Two electrons in a quartic double well, in one dimension

Two electrons (ħ = m = 1) move in the continuum on the whole line, in the potential v(x) = 0.05x⁴ − 0.2x² + 0.2x. They have the softened Coulomb repulsion w(r) = 2/√(r² + 0.25). E is the lowest singlet, and E′ the lowest triplet.

Bounds, including those on v, orbital energies and Onsager's cost, are rounded outwards (lower ones down, upper ones up). Gaps come from the printed numbers.

Cutting the line at ±5 with Neumann conditions can only lower E, and v ≥ 25.250 outside. With one or two electrons out there, their repulsion dropped and the rest bounded as below, the energy is at least −0.059 + 25.250 = 25.191 or 2 × 25.250 = 50.500. So a lower bound for |x| < 5 holds on the whole line, up to 25.191.

Inside the cuts, orbitals 1 to 3 have energies of at least −0.059, 0.472, 1.149. Dropping w gives E ≥ −2 × 0.059 = −0.118.

Onsager: w is positive definite, so the two electrons with countercharges 0.8 and 0.6 at −1.5 and 1 have energy ≥ 0, self-terms included. In place of their repulsion, v gains 0.8w(|x + 1.5|) + 0.6w(|x − 1|), at a cost of ½(2 + 0.8² + 0.6²)w(0) + 0.48w(2.5) ≤ 6.377. The new levels inside the cuts give E ≥ 2 × 2.492 − 6.377 = −1.393, worse than dropping w.

A preliminary trial state gives E ≤ 1.28. Bazley's inequality w ≥ P[P(w + c)⁻¹P]⁻¹P − c holds for any projection P and shift c > 0. If P keeps the orbital products with energy under the cutoff 1.28 + c, all others stay at or above 1.28, and a finite matrix gives the bound. For the orbitals (1,1) alone, ⟨w⟩ ≈ 2.205 would become 1/0.4869 − 0.3 ≈ 1.754 at c = 0.3. The cutoff 1.58 keeps (1,1), (1,2), (1,3) and (2,2), where 1/(w + 0.3) ≈ [[0.487, −0.097, 0.099, −0.133], [−0.097, 0.570, −0.187, 0.128], [0.099, −0.187, 0.646, −0.171], [−0.133, 0.128, −0.171, 0.641]]. From unrounded entries and orbital energies, H becomes [[1.8214, 0.2408, −0.1757, 0.3680], [0.2408, 2.1192, 0.4867, −0.2206], [−0.1757, 0.4867, 2.5995, 0.3473], [0.3680, −0.2206, 0.3473, 2.4164]], which gives 1.276. The final trial state's main configurations in the first eight orbitals have these uncertified weights.
orbitals | energy | in that matrix's lowest state | in the final trial state
(1,1) | −2 × 0.059 = −0.118 | 0.4067 | 0.4027
(1,2) | −0.059 + 0.472 = 0.413 | 0.2658 | 0.2691
(2,2) | 2 × 0.472 = 0.944 | 0.1790 | 0.1789
(1,3) | −0.059 + 1.149 = 1.090 | 0.1485 | 0.1464
(2,3) | 0.472 + 1.149 = 1.621 | left out | 0.0025
all others | – | under 0.0005 | 0.0004

Rayleigh–Ritz with walls at ±5 gives upper bounds, and gaps are relative to w's effect, 1.40.
c | cutoff | Neumann states | lower | upper | gap | time
0.3 | 1.58 | 4 | 1.2765 | 1.2840 | 0.54% | 20 ms
2 | 3.28 | 10 | 1.27744 | 1.27780 | 0.026% | 20 ms
7 | 8.28 | 31 | 1.277588 | 1.277647 | 0.0042% | 30 ms
15 | 16.28 | 75 | 1.277606 | 1.277619 | 0.00093% | 40 ms
So 1.277606 ≤ E ≤ 1.277619. The trial state has ⟨w⟩ ≈ 0.879 and largest natural occupations 1.3976, 0.5886, 0.0138, under 0.0001.

The same method encloses the other state.
state | bound without w (inside the cuts) | main orbitals and weight | lower | upper | minus E
lowest triplet | 0.413 | (1,2), 91% | 1.3093024 | 1.3093061 | [0.0316834, 0.0317001]

Other repulsions give:
w | E | E′ − E
0.2/√(r² + 0.25) | [0.09615, 0.09617] | [0.41884, 0.41887]
0.5/√(r² + 0.25) | [0.38119, 0.38121] | [0.27930, 0.27933]
1/√(r² + 0.25) | [0.75845, 0.75846] | [0.13132, 0.13135]
3/√(r² + 0.25) | [1.68203, 1.68204] | [0.00952, 0.00955]